Contact forces on a line: energy bounds for AAAABC with masses 1 : 1 : 2

Particles on a continuous line, at zero total momentum, have H = Σpᵢ²/2mᵢ − Σgᵢⱼ δ(xᵢ − xⱼ), with ħ = 1, masses m_A = 1, m_B = 1 and m_C = 2, and couplings g_AA = 3, g_AB = 4, g_AC = 2 and g_BC = 4. Like particles are bosons. Bound the bottom E of the spectrum of AAAABC, and test its stability.

Bounds given as decimals are rounded outwards (lower ones down, upper ones up), and decimal values of ε down. Percentages come from the printed numbers.

Pairs. If the kinetic energy is shared out as Σaᵢⱼpᵢⱼ², with pᵢⱼ conjugate to xᵢ − xⱼ, each attractive pair contributes at least −g²/4a. With μ the reduced mass, the naive a = 1/(10μ) drops the pairs' overall motion, and Hall and Post's a = (mᵢ + mⱼ)/(2μΣm) does not. Their optimized version also mixes spectators' momenta into each pᵢⱼ (particles are numbered alphabetically). Percentages are gaps to the best upper bound, relative to its size.
The attractive pairs AA, AB, AC and BC get a = (1/5, 1/5, 3/20, 3/20) and E ≥ 6 × (−45/4) + 4 × (−20) + 4 × (−20/3) − 80/3 = −1205/6 (121%), or a = (2/7, 2/7, 9/28, 9/28) and E ≥ 6 × (−63/8) + 4 × (−14) + 4 × (−28/9) − 112/9 = −4613/36 (41%). With p₁₂ = (p₁ − p₂)/2, p₁₅ = (p₁ − p₅)/2 − (2/29)(p₂ + p₃ + p₄) − (5/58)p₆, p₁₆ = (p₁ − p₆)/2 − (2/29)(p₂ + p₃ + p₄) − (5/58)p₅ and p₅₆ = (p₅ − p₆)/2, the shares can be a = (0.31159, 0.39406, 0.18793, 0.35138), rounded down, and E ≥ −116.60 (28%).

Orderings. Cut space into the orderings of the particles, and split each contact's g into shares y and y′ for the two orderings that meet there. In one ordering, give the particles numbers u that step up by y from left to right. Completing the squares |∂ᵢΨ + 2mᵢuᵢΨ|², with Σmu shifted to 0, absorbs those shares and leaves the energy ε = −2[Σmu² − (Σmu)²/Σm], so E ≥ min ε. One choice is y = g/2. Another is Barta's, 2mᵢuᵢ = −∂ᵢ ln ψ for ψ = exp(−Σκᵢⱼ|xᵢ − xⱼ|) with κ = μg, and then ε is ψ's local energy. Mirror images are counted together.
Here κ = 3/2 (AA), 2 (AB), 4/3 (AC) and 8/3 (BC).
ordering | ε for y = g/2 | 2mu from ψ | its ε
AAAABC | −943/7 | −47/6, −29/6, −11/6, 7/6, 16/3, 8 | −1349/18
AAAACB | −563/7 | −47/6, −29/6, −11/6, 7/6, 8/3, 32/3 | −1861/18
AAABAC | −873/7 | −47/6, −29/6, −11/6, 4/3, 31/6, 8 | −1337/18
AAABCA | −113 | −47/6, −29/6, −11/6, 4/3, 16/3, 47/6 | −1489/18
AAACAB | −63 | −47/6, −29/6, −11/6, 0, 23/6, 32/3 | −1949/18
AAACBA | −601/7 | −47/6, −29/6, −11/6, 0, 20/3, 47/6 | −1745/18
AABAAC | −860/7 | −47/6, −29/6, −8/3, 13/6, 31/6, 8 | −1397/18
AABACA | −675/7 | −47/6, −29/6, −8/3, 13/6, 16/3, 47/6 | −1549/18
AABCAA | −677/7 | −47/6, −29/6, −8/3, 8/3, 29/6, 47/6 | −1621/18
AACAAB | −446/7 | −47/6, −29/6, −8/3, 5/6, 23/6, 32/3 | −1957/18
AACABA | −531/7 | −47/6, −29/6, −8/3, 5/6, 20/3, 47/6 | −1753/18
ABAAAC | −801/7 | −47/6, −20/3, −5/6, 13/6, 31/6, 8 | −1529/18
ABAACA | −626/7 | −47/6, −20/3, −5/6, 13/6, 16/3, 47/6 | −1681/18
ACAAAB | −531/7 | −47/6, −16/3, −13/6, 5/6, 23/6, 32/3 | −1885/18
BAAAAC | −696/7 | −32/3, −23/6, −5/6, 13/6, 31/6, 8 | −1733/18
Halving is limited by AAAABC, where u = (0, 3/2, 3, 9/2, 13/2, 17/2) and E ≥ −2[873/4 − (65/2)²/7] = −943/7 (48%). Barta's choice is limited by AACAAB, and gives E ≥ −1957/18 (19%).

Best shares. Maximizing min ε, with y + y′ ≥ g at each contact, is a convex problem, whose solution is rounded here. The last column compares its multipliers with the orderings' probabilities in the best one-term trial state, each rounded so that they add up to 1.
ordering | y | ε | probability
AAAABC | 1.5, 1.5, 1.5, 1.98, 0.37 | −91.40 | 0.058 / 0.065
AAAACB | 1.5, 1.5, 1.5, 0.41, 3.63 | −91.42 | 0.067 / 0.061
AAABAC | 1.5, 1.5, 1.76, 2.02, −0.09 | −91.49 | 0.059 / 0.065
AAABCA | 1.5, 1.5, 1.64, 1.19, 2.09 | −91.30 | 0.076 / 0.076
AAACAB | 1.5, 1.5, 0.98, 1.59, 2.93 | −91.32 | 0.068 / 0.061
AAACBA | 1.5, 1.5, 0.97, 2.81, 1.07 | −91.36 | 0.081 / 0.076
AABAAC | 1.5, 1.49, 2.24, 1.5, −0.1 | −91.31 | 0.058 / 0.065
AABACA | 1.5, 1.41, 2.36, 0.47, 2.1 | −91.42 | 0.074 / 0.076
AABCAA | 1.5, 1.35, 2, 1.53, 1.5 | −91.45 | 0.083 / 0.082
AACAAB | 1.5, 1.55, 1.02, 1.5, 2.89 | −91.33 | 0.066 / 0.061
AACABA | 1.5, 1.54, 1.03, 2.65, 1.11 | −91.41 | 0.077 / 0.076
ABAAAC | 1.21, 2.51, 1.5, 1.5, −0.11 | −91.50 | 0.055 / 0.060
ABAACA | 1.15, 2.59, 1.5, 0.46, 2.11 | −91.54 | 0.070 / 0.070
ACAAAB | 2.12, 0.45, 1.5, 1.5, 2.85 | −91.45 | 0.060 / 0.057
BAAAAC | 2.79, 1.5, 1.5, 1.5, −0.12 | −91.28 | 0.048 / 0.049
So E ≥ −91.54, and with six decimals in y, E ≥ −91.40 (0.38%, 0.1 s).

Upper bounds. The state exp(−Σ c × gap between neighbours) is continuous if each rate c depends only on the two groups that the gap separates, and an ordering then has weight Π1/c, as does its mirror image.
Barta's ψ has c = 47/6 (A|AAABC), 32/3 (B|AAAAC), 8 (C|AAAAB), 38/3 (AA|AABC), 29/2 (AB|AAAC), 79/6 (AC|AAAB), 40/3 (BC|AAAA), 29/2 (AAA|ABC) and 46/3 (AAB|AAC), and the weighted mean of its ε gives E ≤ −90.43. Rates (7.9, 9.8, 9.2, 13, 14, 14, 14, 15, 15) give −90.78, and a sum of six such terms gives −91.05 (11 s).

Result. The same method bounds the fragments, whose energies are the break-up thresholds. For the whole cluster, −91.40 ≤ E ≤ −91.05. The thresholds obey E(AAAAB) ≥ −58.23, E(AAABC) ≥ −54.62, E(AAAAC) ≥ −37.71 and E(AAAB) + E(AC) ≥ −32.21, and the rest are no lower than the last, so AAAABC is stable by at least 32.